Three qubits on a chain with XX coupling, and one mode with tilted coupling

With Pauli matrices X, Y, Z and an untruncated oscillator a, in units of a's quantum,
H = 1.5(Z₁ + Z₂ + Z₃) − 0.5(X₁X₂ + X₂X₃) + a†a + (0.5(X₁ − X₃) + 0.25(Z₁ − Z₃))(a + a†).
Bound the ground energy E from below, by sums of squares and by constraints on the ground state's moments.

Bounds are rounded outwards (lower ones down, upper ones up). Gaps and percentages come from the printed numbers, unless stated otherwise.

H is real and commutes with the relabelling (3 → 1, 1 → 3, a → −a). A Ritz state with up to 10 quanta gives E ≤ −4.73255015, which is S ≈ 0.149 below the uncoupled level at −4.5833. Dropping the square A†A with A = 0.5(X₁ − X₃) + 0.25(Z₁ − Z₃) + a leaves −0.625 + 1.5(Z₁ + Z₂ + Z₃) − 0.5(X₁X₂ − X₁X₃ + X₂X₃) + 0.25(X₁Z₃ + Z₁X₃) + 0.125Z₁Z₃, so E ≥ −5.1542, a gap of 2.8 S.

Any other squares A†A may be dropped too, if what remains acts on the qubits alone. Letting A combine a, a† and qubit operators of the same symmetry gives −4.7343, closing 99.6% of that gap. No single further pair of terms, a symmetrized Pauli operator times a lowering and a raising operator, gains much.

Pruned and rounded, such a certificate is H = R + Σ Qᵢⱼvᵢ†vⱼ, with Q positive semidefinite and given by its lower triangle:
v = (X₁ − X₃, i(Y₁ − Y₃), Z₁ − Z₃, a, a†),
Q = [0.392; −0.349, 0.328; 0.129, −0.096, 0.064; 0.321, −0.184, 0.218, 0.882; 0.179, −0.184, 0.032, 0, 0.118].
Expanding reproduces H's terms with oscillators, here up to adjoints and relabelling:
X₁a: 0.321 + 0.179 = 0.5
Z₁a: 0.218 + 0.032 = 0.25
a†a: 0.882 + 0.118 = 1
iY₁a: 0.184 − 0.184 = 0
What remains is R = −1.686 + 0.192(X₁ + X₃) + 0.802(Z₁ + Z₃) + 1.5Z₂ − 0.5(X₁X₂ + X₂X₃) + 0.784X₁X₃ + 0.258(X₁Z₃ + Z₁X₃) + 0.656Y₁Y₃ + 0.128Z₁Z₃, whose lowest eigenvalue gives E ≥ −4.754. This short version closes 95% of the first gap.

Allowing every A that is linear in the oscillator is the same as minimizing ⟨H⟩ over moments of degree 2 with all ⟨A†A⟩ ≥ 0, and gives −4.732617. An eigenstate also has ⟨[H, O]⟩ = 0, which that optimum violates. Of the most violated cases, these four gain most, with shares from unrounded bounds:
[H, Z₁Z₂a] = −0.25Z₂ − 0.5iY₁Z₂ + 0.5Z₁Z₂X₃ + 0.25Z₁Z₂Z₃ − Z₁Z₂a + iZ₁Y₂X₃a − i(Y₁Z₂a² + Y₁Z₂a†a) has the mean −3.4e-4. Imposed alone, it closes under 1% of what is left.
[H, Z₁a] = −0.25 − 0.5iY₁ + 0.5Z₁X₃ + 0.25Z₁Z₃ − Z₁a + iY₁X₂a − i(Y₁a² + Y₁a†a) has the mean 3.3e-4. Imposed alone, it closes under 1% of what is left.
[H, iX₁Z₂Y₃a] = −0.5iZ₂Y₃ − 0.25(X₁Z₂X₃ + Y₁Z₂Y₃) + 0.5X₁Z₂Z₃ − Y₂Y₃a + 3(X₁Z₂X₃a − Y₁Z₂Y₃a) − iX₁Z₂Y₃a − 0.5(X₁Z₂X₃a² + X₁Z₂X₃a†a + Y₁Z₂Y₃a² + Y₁Z₂Y₃a†a) + X₁Z₂Z₃a² + X₁Z₂Z₃a†a has the mean −3.4e-4. Imposed alone, it closes under 1% of what is left.
[H, iX₁Y₃a] = −0.5iY₃ − 0.25(X₁X₃ + Y₁Y₃) + 0.5X₁Z₃ + 3(X₁X₃a − Y₁Y₃a) − iX₁Y₃a + X₁X₂Z₃a − 0.5(X₁X₃a² + X₁X₃a†a + Y₁Y₃a² + Y₁Y₃a†a) + X₁Z₃a² + X₁Z₃a†a has the mean 3.3e-4. Imposed alone, it closes under 1% of what is left.
A ground state has ⟨O†[H, O]⟩ ≥ 0 as well, since O cannot lower its energy. One case limits the fourth moment:
O = a²: ⟨X₁a†²a − X₃a†²a + 0.5(Z₁a†²a − Z₃a†²a) + 2a†²a²⟩ ≤ 0.

In the table O runs over the products whose commutator fits the degree, and ⟨Oᵢ†[H, Oⱼ]⟩ is a positive matrix. A row keeps the bound from a subset of its constraints if that came out higher.
constraints | moments | lower bound | gap/S | time
degree 2: squares | 111 | −4.732617 | 4.5e-4 | 30 ms
and [H, O] | 111 | −4.7325567 | 4.4e-5 | 40 ms
and O†[H, O] | 111 | −4.73255025 | 6.7e-7 | 0.4 s
degree 4: squares alone | 263 | −4.732617 | 4.5e-4 | 0.3 s
and O†[H, O] for O = a² | 263 | −4.732564 | 9.3e-5 | 0.2 s
and [H, O] | 263 | −4.73255031 | 1.1e-6 | 0.3 s
and O†[H, O] | 263 | −4.73255025* | 6.7e-7 | 7 s
*Proved, but the solver was too inaccurate to tell whether these constraints give more.
Squares of degree 4 alone gain nothing, as their quartic terms cannot cancel. The solver's residuals are bounded with the ground state's ‖aᵏψ‖ ≤ 1.5ᵏ, which follows from taking those powers for O. Maximizing ⟨H⟩ under the last row's constraints gives E ≤ −4.732478 with no trial state.

With ⟨H⟩ held below the Ritz bound, the sixth row encloses these moments of the equal mixture of ground states:
moment | first row's optimum (uncertified) | proved
⟨Z₁⟩ | −0.938 | [−0.9385, −0.9384]
⟨Z₂⟩ | −0.976 | [−0.9758, −0.9757]
⟨X₁X₂⟩ | 0.148 | [0.1481, 0.1482]
⟨X₁a⟩ | −0.183 | [−0.1827, −0.1826]
⟨Z₁a⟩ | −0.022 | [−0.0221, −0.0220]
⟨a²⟩ | 0.194 | [0.1936, 0.1937]
⟨a†a⟩ | 0.082 | [0.0820, 0.0821]